Moment hierarchy for the spin-1 Heisenberg model on a modulated simple cubic lattice, J = (0.5, 1)

Spins 1 sit on an infinite simple cubic lattice with a periodic pattern of couplings. Its 3D cell has three sites (A1 to A3), and A3(0,0,1) is A3 shifted by (0,0,1) cells. Each cell's nine bonds form two symmetry classes:
class 1, J₁ = 0.5: A1–A2, A1–A3, A2–A3(0,0,1) (making chains)
class 2, J₂ = 1: A1–A2(1,0,0), A1–A2(1,−1,0), A1–A3(0,−1,0), A1–A3(1,−1,0), A2–A3(−1,0,1), A2–A3(0,−1,1) (making a connected net)
H = Σ J Sᵢ·Sⱼ counts each bond once, with ħ = 1. Bound the ground-state energy per site, e.

Bounds and proved ranges are rounded outwards (lower ends down, upper ends up), and a tiny safety margin can shift even round values. Gaps and percentages come from the printed numbers.

Let c₁, c₂ be the means of ⟨S·S⟩ over each class. Then e = 0.5 c₁ + 2c₂. Squares give a first bound. Their four-spin terms cancel by S×S = iS, and an unbonded pair is given its extreme S·S.
Let S be A1's spin, and L₁ the sum over A2, A3 and L₂ the sum over A2(1,0,0), A2(1,−1,0), A3(0,−1,0), A3(1,−1,0). For U = −5.86 S − 0.48 L₁ − L₂ + iS×(0.48 L₁ + L₂) and V = 5.86 + S·(0.48 L₁ + L₂),
  0 ≤ U†·U + V² = 103.0188 + 16.1856 S·L₁ + 32.16 S·L₂ + 0.6912 L₁² + 2.88 L₁·L₂ + 3L₂².
On average S·L₁ = 2c₁, S·L₂ = 4c₂, L₁² ≤ 6, L₁·L₂ ≤ 8 and L₂² ≤ 20, so 32.3712 c₁ + 128.64 c₂ ≥ −190.206.
Multiplying by 0.01555 gives e ≥ −2.95771 + R, with the remainder R = −0.00338 c₁ − 0.00036 c₂ (rounded away from zero). Since c₁ ≤ 1 and c₂ ≤ 1, R ≥ −0.00374. So e ≥ −2.9615.

Any state bounds e from above. These repeat a unit along the given cell vectors, perhaps with commuting or disjoint gates on top, so that interval arithmetic can evaluate them on the infinite lattice.
optimized unit | repeated by | e ≤
six unentangled spins | (1,0,0) (0,1,0) (0,0,2) | −2.5 + 10⁻⁶
six spins with 18 commuting gates exp(−iθSᶻSᶻ), one a bond, in local axes | (1,0,0) (0,1,0) (0,0,2) | −2.7360
two 10-site and one 4-site cluster | (2,−2,0) (1,1,0) (0,0,2) | −2.6211
two 6-site clusters joined by four 3-site gates | (1,0,0) (1,−2,0) (0,0,2) | −2.6954

The matrix ⟨P†Q⟩ over any list of operators is positive semidefinite in every state. A ground state averaged over symmetries keeps its energy, so entries can be equated under translations and 6 point operations, and many vanish or coincide by spin symmetries and time reversal. Optimizing over the remaining entries, or moments, is a semidefinite program, whose dual certificate is verified in interval arithmetic. The list is centred on A1, with 1 included, and reach is the sum of an operator's sites' distances from the centre, in bonds. For example, with A1, A2, A2(1,0,0) as sites 0 to 2, the matrix's real part, summed over components, includes
P \ Q | S₀ | S₁ | S₂ | iS₀×S₁ | iS₀×S₂
S₀ | 2 | c₁ | c₂ | −c₁ | −c₂
S₁ | c₁ | 2 | ⟨S₁·S₂⟩ | c₁ | 0
S₂ | c₂ | ⟨S₁·S₂⟩ | 2 | 0 | c₂
iS₀×S₁ | −c₁ | c₁ | 0 | 4 − c₁ − ⟨(S₀·S₁)²⟩ | 2⟨S₁·S₂⟩ − Re⟨(S₀·S₁)(S₀·S₂)⟩
iS₀×S₂ | −c₂ | 0 | c₂ | 2⟨S₁·S₂⟩ − Re⟨(S₀·S₁)(S₀·S₂)⟩ | 4 − c₂ − ⟨(S₀·S₂)²⟩

rung | operators added (how many) | moments | e ≥ | relative gap to −2.7360 | uncertified c₁, c₂ | seconds
1 | Sᵢ to reach 1 (7) | 8 | −5.0001 | 83% | −2.000, −2.000 | <0.1
2 | Sᵢ to reach 2 (25) | 38 | −5.0001 | 83% | −2.000, −2.000 | <0.1
3 | Sᵢ·Sⱼ on bonds to reach 3 (36) | 171 | −5.0001 | 83% | −2.000, −2.000 | <0.1
4 | Sᵢ×Sⱼ on bonds to reach 1 (6) | 171 | −2.9661 | 8.4% | −1.090, −1.210 | 0.1
5 | rank-2 SᵢSⱼ on bonds to reach 1 (6) | 171 | −2.9661 | 8.4% | −1.090, −1.210 | 0.1
6 | products of spins two steps apart to reach 2 (99) | 936 | −2.8566 | 4.4% | −1.029, −1.171 | 0.8
7 | three-spin products to reach 2 (60) | 1083 | −2.8503 | 4.2% | −1.026, −1.169 | 1
8 | Sᵢ to reach 4 (129); Sᵢ×Sⱼ on bonds to reach 3 (36); rank-2 SᵢSⱼ on bonds to reach 3 (36) | 3795 | −2.8050 | 2.5% | −1.014, −1.149 | 20
Rank 2 is the symmetric traceless part of the tensor product, and pairs two steps apart get all three products. Three-spin products live on connected triples, as Sᵢ(Sⱼ·Sₖ) and Sᵢ·(Sⱼ×Sₖ). The levels of a six-arm star require 2c₁ + 4c₂ ≥ −7, but rungs 1, 2, 3, 4 and 5 have −12.000, −12.000, −12.000, −7.020 and −7.020. Rung 6 has −6.742.

Starting from rung 7's −2.8503, each group of operators is either dropped or extended by one shell, and the extensions' gains were used to choose rung 8:
operators | e ≥ if dropped | next reach (how many) | moments | e ≥ if extended
Sᵢ | −2.9561 | 3 (63) | 1811 | −2.8225
Sᵢ·Sⱼ on bonds | −2.8593 | 5 (114) | 2084 | −2.8498
Sᵢ×Sⱼ on bonds | −2.8908 | 3 (36) | 1775 | −2.8236
rank-2 SᵢSⱼ on bonds | −2.8503 | 3 (36) | 1775 | −2.8503
products of spins two steps apart | −2.9386 | not run | – | –
three-spin products | −2.8566 | not run | – | –
Dropping Sᵢ costs most, 0.1058 or 93% of that rung's gap. Of the extensions that were run, that of Sᵢ gains most, 0.0278 or 24% of that rung's gap. Adding Sᵢ×Sⱼ on bonds gained 2.034 at first, but only 0.0405 of that is lost by dropping them now.

Rung 8 raises the −2.9615 worked out above to −2.8050, with a separate certificate that isn't printed. So −2.8050 ≤ e ≤ −2.7360, which is 0.2360 to 0.3050 below the unentangled state's −2.5. Quantum Monte Carlo on 1152 sites at temperature 1/20 gives an uncertified −2.7705 ± 0.0005, 50% of the way from the lower bound to the upper. Minimizing and maximizing a mean under rung 7 and e ≤ −2.7360 bounds it too.
symmetry-averaged mean | rung 8, uncertified | best trial state | proved range
c₁ | −1.014 | −1.003 | −1.232 to −0.729
c₂ | −1.149 | −1.117 | −1.190 to −1.059
S·S on A1–A1(1,0,0) (2 steps) | 0.921 | not run | ≥ 0.705
S·S on A1–A2(0,0,−1) (2 steps) | 0.915 | not run | ≥ 0.655
S·S on A1–A1(0,0,1) (3 steps) | −0.910 | not run | −1.388 to −0.146
S·S on A1–A2(0,1,0) (3 steps) | −0.907 | not run | −1.211 to −0.410
S·S on A1–A2(0,0,1) (4 steps) | 0.900 | not run | not run

At other values of J₁, rung 7 and a state with commuting gates, its repeating unit and angles chosen afresh for each row, give these bounds, beside the rung's uncertified means:
J₁ | e ≥ | e ≤ | relative gap | c₁ | c₂ | S·S on A1–A1(1,0,0)
−0.1 | −2.2992 | −2.1795 | 5.5% | −0.77 | −1.19 | 0.85
0.1 | −2.4655 | −2.3536 | 4.8% | −0.88 | −1.19 | 0.90
0.3 | −2.6509 | −2.5397 | 4.4% | −0.97 | −1.18 | 0.93
0.7 | −3.0605 | −2.9406 | 4.1% | −1.07 | −1.15 | 0.95
0.9 | −3.2794 | −3.1521 | 4.0% | −1.11 | −1.14 | 0.95
1.3 | −3.7375 | −3.5915 | 4.1% | −1.17 | −1.11 | 0.94